Contact forces on a line: energy bounds for AAB, AAAB, AAAAB and AAAAAB with masses 2 : 3

Particles on a continuous line, at zero total momentum, have H = Σpᵢ²/2mᵢ − Σgᵢⱼ δ(xᵢ − xⱼ), with ħ = 1, masses m_A = 2 and m_B = 3, and couplings g_AA = 1 and g_AB = 4. Like particles are bosons. Bound the bottom E of the spectrum of AAB, AAAB, AAAAB and AAAAAB, and test its stability.

Bounds given as decimals are rounded outwards (lower ones down, upper ones up), and decimal values of ε down. Percentages come from the printed numbers.

Pairs. If the kinetic energy is shared out as Σaᵢⱼpᵢⱼ², with pᵢⱼ conjugate to xᵢ − xⱼ, each attractive pair contributes at least −g²/4a. With μ the reduced mass, the naive a = 1/[2μ(N − 1)], for N particles, drops the pairs' overall motion, and Hall and Post's a = (mᵢ + mⱼ)/(2μΣm) does not. Their optimized version also mixes spectators' momenta into each pᵢⱼ (particles are numbered alphabetically). Percentages are gaps to the best upper bound, relative to its size.
For AAB, the attractive pairs AA and AB get a = (1/4, 5/24) and E ≥ −1 + 2 × (−96/5) = −197/5 (73%), or a = (2/7, 25/84) and E ≥ −7/8 + 2 × (−336/25) ≥ −27.76 (22%). With p₁₂ = (p₁ − p₂)/2 and p₁₃ = (p₁ − p₃)/2 − (7/30)p₂, the shares can be a = (0.10895, 0.36357), rounded down, and E ≥ −24.30 (6.8%).
For AAAB, the attractive pairs AA and AB get a = (1/6, 5/36) and E ≥ 3 × (−3/2) + 3 × (−144/5) = −909/10 (128%), or a = (2/9, 25/108) and E ≥ 3 × (−9/8) + 3 × (−432/25) ≥ −55.22 (38%). With p₁₂ = (p₁ − p₂)/2 and p₁₄ = (p₁ − p₄)/2 − (5/21)(p₂ + p₃), the shares can be a = (0.098714, 0.32299), rounded down, and E ≥ −44.76 (12%).
For AAAAB, the attractive pairs AA and AB get a = (1/8, 5/48) and E ≥ 6 × (−2) + 4 × (−192/5) = −828/5 (169%), or a = (2/11, 25/132) and E ≥ 6 × (−11/8) + 4 × (−528/25) ≥ −92.73 (51%). With p₁₂ = (p₁ − p₂)/2 and p₁₅ = (p₁ − p₅)/2 − (1/4)(p₂ + p₃ + p₄), the shares can be a = (0.08163, 0.2993), rounded down, and E ≥ −71.84 (17%).
For AAAAAB, the attractive pairs AA and AB get a = (1/10, 1/12) and E ≥ 10 × (−5/2) + 5 × (−48) = −265 (200%), or a = (2/13, 25/156) and E ≥ 10 × (−13/8) + 5 × (−624/25) = −2821/20 (60%). With p₁₂ = (p₁ − p₂)/2 and p₁₆ = (p₁ − p₆)/2 − (1/4)(p₂ + p₃ + p₄ + p₅), the shares can be a = (0.078125, 0.27083), rounded down, and E ≥ −105.85 (20%).

Orderings. Cut space into the orderings of the particles, and split each contact's g into shares y and y′ for the two orderings that meet there. In one ordering, give the particles numbers u that step up by y from left to right. Completing the squares |∂ᵢΨ + 2mᵢuᵢΨ|², with Σmu shifted to 0, absorbs those shares and leaves the energy ε = −2[Σmu² − (Σmu)²/Σm], so E ≥ min ε. One choice is y = g/2. Another is Barta's, 2mᵢuᵢ = −∂ᵢ ln ψ for ψ = exp(−Σκᵢⱼ|xᵢ − xⱼ|) with κ = μg, and then ε is ψ's local energy. Mirror images are counted together.
For AAB, κ = 1 (AA) and 24/5 (AB).
ordering | ε for y = g/2 | 2mu from ψ | its ε
AAB | −125/7 | −29/5, −19/5, 48/5 | −1369/50
ABA | −32 | −29/5, 0, 29/5 | −841/50
Halving is limited by ABA, where u = (0, 2, 4) and E ≥ −2[44 − 14²/7] = −32 (41%). Barta's choice is limited by AAB, and gives E ≥ −1369/50 (20%).
For AAAB, κ = 1 (AA) and 24/5 (AB).
ordering | ε for y = g/2 | 2mu from ψ | its ε
AAAB | −27 | −34/5, −24/5, −14/5, 72/5 | −1346/25
AABA | −463/9 | −34/5, −24/5, 24/5, 34/5 | −818/25
Halving is limited by AABA, where u = (0, 1/2, 5/2, 9/2) and E ≥ −2[239/4 − (35/2)²/9] = −463/9 (29%). Barta's choice is limited by AAAB, and gives E ≥ −1346/25 (35%).
For AAAAB, κ = 1 (AA) and 24/5 (AB).
ordering | ε for y = g/2 | 2mu from ψ | its ε
AAAAB | −38 | −39/5, −29/5, −19/5, −9/5, 96/5 | −2237/25
AAABA | −71 | −39/5, −29/5, −19/5, 48/5, 39/5 | −289/5
AABAA | −82 | −39/5, −29/5, 0, 29/5, 39/5 | −1181/25
Halving is limited by AABAA, where u = (0, 1/2, 5/2, 9/2, 5) and E ≥ −2[439/4 − (55/2)²/11] = −82 (33%). Barta's choice is limited by AAAAB, and gives E ≥ −2237/25 (45%).
For AAAAAB, κ = 1 (AA) and 24/5 (AB).
ordering | ε for y = g/2 | 2mu from ψ | its ε
AAAAAB | −670/13 | −44/5, −34/5, −24/5, −14/5, −4/5, 24 | −674/5
AAAABA | −1198/13 | −44/5, −34/5, −24/5, −14/5, 72/5, 44/5 | −2314/25
AAABAA | −1462/13 | −44/5, −34/5, −24/5, 24/5, 34/5, 44/5 | −1786/25
Halving is limited by AAABAA, where u = (0, 1/2, 1, 3, 5, 11/2) and E ≥ −2[140 − 33²/13] = −1462/13 (27%). Barta's choice is limited by AAAAAB, and gives E ≥ −674/5 (53%).

Best shares. Maximizing min ε, with y + y′ ≥ g at each contact, is a convex problem, whose solution is rounded here. The last column compares its multipliers with the orderings' probabilities in the best one-term trial state, each rounded so that they add up to 1. For AAB:
ordering | y | ε | probability
AAB | 0.5, 2.31 | −22.97 | 0.607 / 0.570
ABA | 1.69, 1.69 | −22.85 | 0.393 / 0.430
So E ≥ −22.97, and with six decimals in y, E ≥ −22.93 (0.75%, 0.04 s).
For AAAB:
ordering | y | ε | probability
AAAB | 0.5, 0.5, 2.6 | −40.44 | 0.403 / 0.360
AABA | 0.5, 2, 1.4 | −40.30 | 0.597 / 0.640
So E ≥ −40.44, and with six decimals in y, E ≥ −40.36 (1.2%, 0.01 s).
For AAAAB:
ordering | y | ε | probability
AAAAB | 0.5, 0.5, 0.5, 2.88 | −62.50 | 0.283 / 0.237
AAABA | 0.5, 0.5, 2.29, 1.12 | −62.20 | 0.458 / 0.475
AABAA | 0.5, 1.71, 1.71, 0.5 | −62.47 | 0.259 / 0.288
So E ≥ −62.50, and with six decimals in y, E ≥ −62.36 (1.3%, 0.02 s).
For AAAAAB:
ordering | y | ε | probability
AAAAAB | 0.5, 0.5, 0.5, 0.5, 3.15 | −89.49 | 0.207 / 0.166
AAAABA | 0.5, 0.5, 0.5, 2.57, 0.85 | −89.17 | 0.358 / 0.364
AAABAA | 0.5, 0.5, 2, 1.43, 0.5 | −89.54 | 0.435 / 0.470
So E ≥ −89.54, and with six decimals in y, E ≥ −89.40 (1.3%, 0.02 s).

Upper bounds. The state exp(−Σ c × gap between neighbours) is continuous if each rate c depends only on the two groups that the gap separates, and an ordering then has weight Π1/c, as does its mirror image.
For AAB, ψ has c = 29/5 (A|AB) and 48/5 (B|AA), and the weighted mean of its ε gives E ≤ −22.59. Rates (6.1, 9.2) give −22.72, and a sum of six such terms gives −22.76 (0.2 s).
For AAAB, ψ has c = 34/5 (A|AAB), 72/5 (B|AAA) and 58/5 (AA|AB), and the weighted mean of its ε gives E ≤ −39.49. Rates (7.3, 13, 12) give −39.80, and a sum of six such terms gives −39.90 (0.8 s).
For AAAAB, ψ has c = 39/5 (A|AAAB), 96/5 (B|AAAA), 68/5 (AA|AAB) and 87/5 (AB|AAA), and the weighted mean of its ε gives E ≤ −60.78. Rates (8.5, 17, 14, 17) give −61.43, and a sum of six such terms gives −61.57 (0.8 s).
For AAAAAB, ψ has c = 44/5 (A|AAAAB), 24 (B|AAAAA), 78/5 (AA|AAAB), 116/5 (AB|AAAA) and 102/5 (AAA|AAB), and the weighted mean of its ε gives E ≤ −4610/53. Rates (9.6, 21, 17, 22, 21) give −87.95, and a sum of six such terms gives −88.22 (1.4 s).

Result. The same method bounds the fragments, whose energies are the break-up thresholds. For AAB, −22.93 ≤ E ≤ −22.76. The thresholds obey E(AB) ≥ −48/5 and E(AA) ≥ −1/2, so AAB is stable by at least 13. For AAAB, −40.36 ≤ E ≤ −39.90. The thresholds obey E(AAB) ≥ −22.93, E(AB) + E(AA) ≥ −10.10 and E(AAA) ≥ −2.00, so AAAB is stable by at least 16. For AAAAB, −62.36 ≤ E ≤ −61.57. The thresholds obey E(AAAB) ≥ −40.36, E(AAB) + E(AA) ≥ −23.43, E(AAA) + E(AB) ≥ −11.60 and E(AAAA) ≥ −5.00, so AAAAB is stable by at least 21. For AAAAAB, −89.40 ≤ E ≤ −88.22. The thresholds obey E(AAAAB) ≥ −62.36, E(AAAB) + E(AA) ≥ −40.86, E(AAB) + E(AAA) ≥ −24.93 and E(AAAA) + E(AB) ≥ −14.60, and the rest are no lower than the last, so AAAAAB is stable by at least 25.